Lehmann's and Ritz's bounds from two functions for a hindered plane rotor

(a) A plane rotor has H = −d²/dθ² + V with V = (1/10) cos 2θ + 2 cos 3θ, on 2π-periodic functions and in units of its rotational constant. E₀ < E₁ < … are its levels among states odd in θ. Enclose E₀ and E₁ with 2 × 2 matrices.
(b) As in (a), with V = cos 2θ + 2 cos 3θ.
(c) As in (a), with V = 2 cos 2θ + 2 cos 3θ.

Bounds, including those on roots, are rounded outwards (lower ones down, upper ones up). Percentage gaps come from the rounded numbers as printed.

(a) Writing ψ = f(θ) sin θ turns H into −∇² + V on f, where ∇²f = f″ + 2f′ cot θ, with weight sin²θ, and V gains the constant 1. With c = cos θ ∈ [−1, 1] and the constant 1 included, V = 8c³ + c²/5 − 6c + 9/10.

Without V, level n is n(n + 2). Since
  V + 11/10 = 8c³ + c²/5 − 6c + 2 = 8(c − 1/2)²(c + 1) + c²/5 ≥ 0
min–max gives E₂ ≥ 8 − 11/10 = 69/10.

Put K = H − 69/10, and take χ₁ = 1 and χ₂ = c. Then Kχ₁ = 8c³ + c²/5 − 6c − 6 and Kχ₂ = 8c⁴ + c³/5 − 6c² − 3c. Averaging over the normalized measure, ⟨cⁿ⁺²⟩/⟨cⁿ⟩ = (n + 1)/(n + 4) and odd moments vanish, so ⟨c²⟩ = 1/4, ⟨c⁴⟩ = 1/8, ⟨c⁶⟩ = 5/64 and ⟨c⁸⟩ = 7/128. Then
  A₁₁ = (χ₁, Kχ₁) = ⟨8c³ + c²/5 − 6c − 6⟩ = 1/20 − 6 = −119/20
  A₁₂ = (χ₁, Kχ₂) = ⟨8c⁴ + c³/5 − 6c² − 3c⟩ = 1 − 3/2 = −1/2
  A₂₂ = (χ₂, Kχ₂) = ⟨8c⁵ + c⁴/5 − 6c³ − 3c²⟩ = 1/40 − 3/4 = −29/40
  B₁₁ = (Kχ₁, Kχ₁) = ⟨64c⁶ + 16c⁵/5 − 2399c⁴/25 − 492c³/5 + 168c²/5 + 72c + 36⟩ = 5 − 2399/200 + 42/5 + 36 = 7481/200
  B₁₂ = (Kχ₁, Kχ₂) = ⟨64c⁷ + 16c⁶/5 − 2399c⁵/25 − 372c⁴/5 + 171c³/5 + 54c² + 18c⟩ = 1/4 − 93/10 + 27/2 = 89/20
  B₂₂ = (Kχ₂, Kχ₂) = ⟨64c⁸ + 16c⁷/5 − 2399c⁶/25 − 252c⁵/5 + 174c⁴/5 + 36c³ + 9c²⟩ = 7/2 − 2399/320 + 87/20 + 9/4 = 833/320
and the overlaps are S = [[1, 0], [0, 1/4]]. A is negative definite, with determinant 3251/800.

Write E = 69/10 − s. Ritz's det(A + sS) = 0 is 200s² − 1770s + 3251 = 0, with roots of at least 6.248 and 2.601. Lehmann's det(B + sA) = 0 is 260080s² − 2442062s + 4964313 = 0, with roots of at most 6.414 and 2.977. The latter is Ritz's method for 1/K on the vectors Kχ, and gives lower bounds on E₀ and E₁, since K has no third negative level.

So 0.486 ≤ E₀ ≤ 0.652 and 3.923 ≤ E₁ ≤ 4.299, gaps of 4.5% and 10% of the numerical spacing. The uncertified numerical values are 0.5863 and 4.2495.

(b) With c = cos θ ∈ [−1, 1] and the constant 1 included, V = 8c³ + 2c² − 6c.

Without V, level n is n(n + 2). Since
  V + 13/8 = 8c³ + 2c² − 6c + 13/8 = (c − 5/12)²(8c + 563/66) + (3/22)(c − 37/36)² ≥ 0
min–max gives E₂ ≥ 8 − 13/8 = 51/8.

Put K = H − 51/8, and take χ₁ = 1 and χ₂ = c. Then Kχ₁ = 8c³ + 2c² − 6c − 51/8 and Kχ₂ = 8c⁴ + 2c³ − 6c² − 27c/8. Averaging over the normalized measure, ⟨cⁿ⁺²⟩/⟨cⁿ⟩ = (n + 1)/(n + 4) and odd moments vanish, so ⟨c²⟩ = 1/4, ⟨c⁴⟩ = 1/8, ⟨c⁶⟩ = 5/64 and ⟨c⁸⟩ = 7/128. Then
  A₁₁ = (χ₁, Kχ₁) = ⟨8c³ + 2c² − 6c − 51/8⟩ = 1/2 − 51/8 = −47/8
  A₁₂ = (χ₁, Kχ₂) = ⟨8c⁴ + 2c³ − 6c² − 27c/8⟩ = 1 − 3/2 = −1/2
  A₂₂ = (χ₂, Kχ₂) = ⟨8c⁵ + 2c⁴ − 6c³ − 27c²/8⟩ = 1/4 − 27/32 = −19/32
  B₁₁ = (Kχ₁, Kχ₁) = ⟨64c⁶ + 32c⁵ − 92c⁴ − 126c³ + 21c²/2 + 153c/2 + 2601/64⟩ = 5 − 23/2 + 21/8 + 2601/64 = 2353/64
  B₁₂ = (Kχ₁, Kχ₂) = ⟨64c⁷ + 32c⁶ − 92c⁵ − 102c⁴ + 33c³/2 + 117c²/2 + 1377c/64⟩ = 5/2 − 51/4 + 117/8 = 35/8
  B₂₂ = (Kχ₂, Kχ₂) = ⟨64c⁸ + 32c⁷ − 92c⁶ − 78c⁵ + 45c⁴/2 + 81c³/2 + 729c²/64⟩ = 7/2 − 115/16 + 45/16 + 729/256 = 505/256
and the overlaps are S = [[1, 0], [0, 1/4]]. A is negative definite, with determinant 829/256.

Write E = 51/8 − s. Ritz's det(A + sS) = 0 is 64s² − 528s + 829 = 0, with roots of at least 6.14 and 2.109. Lehmann's det(B + sA) = 0 is 53056s² − 475856s + 874665 = 0, with roots of at most 6.389 and 2.581.

So −0.014 ≤ E₀ ≤ 0.235 and 3.794 ≤ E₁ ≤ 4.266, gaps of 6.1% and 12% of the numerical spacing. The uncertified numerical values are 0.1301 and 4.2114.

(c) With c = cos θ ∈ [−1, 1] and the constant 1 included, V = 8c³ + 4c² − 6c − 1.

Without V, level n is n(n + 2). Since
  V + 19/8 = 8c³ + 4c² − 6c + 11/8 = (c − 3/8)²(8c + 19/2) + c²/2 + 5/128 ≥ 0
min–max gives E₂ ≥ 8 − 19/8 = 45/8.

Put K = H − 45/8, and take χ₁ = 1 and χ₂ = c. Then Kχ₁ = 8c³ + 4c² − 6c − 53/8 and Kχ₂ = 8c⁴ + 4c³ − 6c² − 29c/8. Averaging over the normalized measure, ⟨cⁿ⁺²⟩/⟨cⁿ⟩ = (n + 1)/(n + 4) and odd moments vanish, so ⟨c²⟩ = 1/4, ⟨c⁴⟩ = 1/8, ⟨c⁶⟩ = 5/64 and ⟨c⁸⟩ = 7/128. Then
  A₁₁ = (χ₁, Kχ₁) = ⟨8c³ + 4c² − 6c − 53/8⟩ = 1 − 53/8 = −45/8
  A₁₂ = (χ₁, Kχ₂) = ⟨8c⁴ + 4c³ − 6c² − 29c/8⟩ = 1 − 3/2 = −1/2
  A₂₂ = (χ₂, Kχ₂) = ⟨8c⁵ + 4c⁴ − 6c³ − 29c²/8⟩ = 1/2 − 29/32 = −13/32
  B₁₁ = (Kχ₁, Kχ₁) = ⟨64c⁶ + 64c⁵ − 80c⁴ − 154c³ − 17c² + 159c/2 + 2809/64⟩ = 5 − 10 − 17/4 + 2809/64 = 2217/64
  B₁₂ = (Kχ₁, Kχ₂) = ⟨64c⁷ + 64c⁶ − 80c⁵ − 130c⁴ − 5c³ + 123c²/2 + 1537c/64⟩ = 5 − 65/4 + 123/8 = 33/8
  B₂₂ = (Kχ₂, Kχ₂) = ⟨64c⁸ + 64c⁷ − 80c⁶ − 106c⁵ + 7c⁴ + 87c³/2 + 841c²/64⟩ = 7/2 − 25/4 + 7/8 + 841/256 = 361/256
and the overlaps are S = [[1, 0], [0, 1/4]]. A is negative definite, with determinant 521/256.

Write E = 45/8 − s. Ritz's det(A + sS) = 0 is 64s² − 464s + 521 = 0, with roots of at least 5.86 and 1.38. Lehmann's det(B + sA) = 0 is 33344s² − 292944s + 521553 = 0, with roots of at most 6.31 and 2.49.

So −0.69 ≤ E₀ ≤ −0.23 and 3.13 ≤ E₁ ≤ 4.25, gaps of 10% and 25% of the numerical spacing. The uncertified numerical values are −0.427 and 4.128.